Ground-state positivity for a multi-spin Ising model in a transverse field on two triangles that share a side

Each site has a spin ½ with Pauli matrices X, Y, Z, and a string is a product of these. Without a trial state, bound ⟨O⟩ from below in every ground state, for
  (a) H = 3Z₁Z₂Z₃ + 3Z₂Z₃Z₄ − 5X₁ − 4X₂ − 4X₃ − 5X₄
    O = −Z₁Z₂Z₃
  (b) H = 3Z₁Z₂Z₃ + 3Z₂Z₃Z₄ − 2X₁ − X₂ − X₃ − 2X₄
    O = −Z₂Z₃Z₄
  (c) H = 3Z₁Z₂Z₃ + 3Z₂Z₃Z₄ − 3X₁ − 2X₂ − 2X₃ − 3X₄
    O = X₄

Lower bounds are rounded down. Percentages come from the rounded numbers as printed.

(a) No operator A can lower a ground state's energy E₀, so ⟨A†[H, A]⟩ = ⟨A†(H − E₀)A⟩ ≥ 0. Write Re for the Hermitian part. Take
  A₁ = 4X₁ − iY₁Z₂Z₃
    [H, A₁] = 24iY₁Z₂Z₃ − 6X₁ − 10Z₁Z₂Z₃ + 8Y₁Y₂Z₃ + 8Y₁Z₂Y₃
    Re(A₁†[H, A₁]) = −48 − 102Z₁Z₂Z₃ + 10X₁ + 8X₂ + 8X₃
Let W = 7Re(A₁†[H, A₁]), and compare it with O term by term:
operator | coefficient in W | in 714·O
Z₁Z₂Z₃ | 7·(−102) = −714 | −714
X₁ | 7·10 = 70 | 0
X₂ | 7·8 = 56 | 0
X₃ | 7·8 = 56 | 0
1 | 7·(−48) = −336 | 0
So 714·O = W + 336 − 70X₁ − 56X₂ − 56X₃. As ⟨W⟩ ≥ 0 and no string's mean exceeds 1 in size, ⟨O⟩ ≥ (336 − 70 − 56 − 56)/714 = 11/51 ≥ 0.2156.

Numerically (uncertified) the mean is 0.234, of which the bound proves 92%.

(b) Squares have nonnegative means in any state. A commutator with H has mean 0 in any eigenstate. Take
  A₁ = 5Y₄ + 3iZ₂Z₃X₄ + 4iZ₄
    [H, A₁] = −30iZ₂Z₃X₄ − 34Y₄ − 6Y₂Z₃X₄ − 6Z₂Y₃X₄ − 20iZ₄
    Re(A₁†[H, A₁]) = −340 − 252Z₂Z₃Z₄ + 18X₂ + 18X₃ + 236X₄ − 24Y₂Z₃Y₄ − 24Z₂Y₃Y₄
  A₂ = 7 − X₂ − X₃ − 7X₄ + 5iZ₂Z₃Y₄
    A₂†A₂ = 125 − 14X₂ − 14X₃ − 98X₄ + 2X₂X₃ + 14X₂X₄ − 10Y₂Z₃Y₄ + 14X₃X₄ − 10Z₂Y₃Y₄ + 70Z₂Z₃Z₄
  i[H, Z₂Z₃Y₄]/2 = 3X₄ − Y₂Z₃Y₄ − Z₂Y₃Y₄ + 2Z₂Z₃Z₄, whose mean is 0
Let W = 4Re(A₁†[H, A₁]) + 5A₂†A₂ − 151(i[H, Z₂Z₃Y₄]/2):
operator | in W | in 960·O
Z₂Z₃Z₄ | 4·(−252) + 5·70 − 151·2 = −960 | −960
X₂ | 4·18 + 5·(−14) = 2 | 0
X₃ | 4·18 + 5·(−14) = 2 | 0
X₄ | 4·236 + 5·(−98) − 151·3 = 1 | 0
Y₂Z₃Y₄ | 4·(−24) + 5·(−10) − 151·(−1) = 5 | 0
Z₂Y₃Y₄ | 4·(−24) + 5·(−10) − 151·(−1) = 5 | 0
X₂X₃ | 5·2 = 10 | 0
X₂X₄ | 5·14 = 70 | 0
X₃X₄ | 5·14 = 70 | 0
1 | 4·(−340) + 5·125 = −735 | 0
So 960·O = W + 735 − 2X₂ − 2X₃ − X₄ − 5Y₂Z₃Y₄ − 5Z₂Y₃Y₄ − 10X₂X₃ − 70X₂X₄ − 70X₃X₄. Thus ⟨O⟩ ≥ (735 − 2 − 2 − 1 − 5 − 5 − 10 − 70 − 70)/960 = 19/32 ≥ 0.5937.

Numerically the mean is 0.667, of which the bound proves 89%.

(c) Take
  A₁ = 4Z₄ − 3iY₄
    [H, A₁] = −18Z₂Z₃X₄ + 24iY₄ − 18Z₄
    Re(A₁†[H, A₁]) = −144 − 54Z₂Z₃Z₄ + 150X₄
  A₂ = 3Z₄ − 2iY₄ + 2Z₂Z₃
    A₂†A₂ = 17 − 12X₄ + 12Z₂Z₃Z₄
Let W = 2Re(A₁†[H, A₁]) + 9A₂†A₂:
operator | in W | in 192·O
X₄ | 2·150 + 9·(−12) = 192 | 192
Z₂Z₃Z₄ | 2·(−54) + 9·12 = 0 | 0
1 | 2·(−144) + 9·17 = −135 | 0
So 192·O = W + 135. As ⟨W⟩ ≥ 0, ⟨O⟩ ≥ 45/64 ≥ 0.7031.

Numerically the mean is 0.899, of which the bound proves 78%.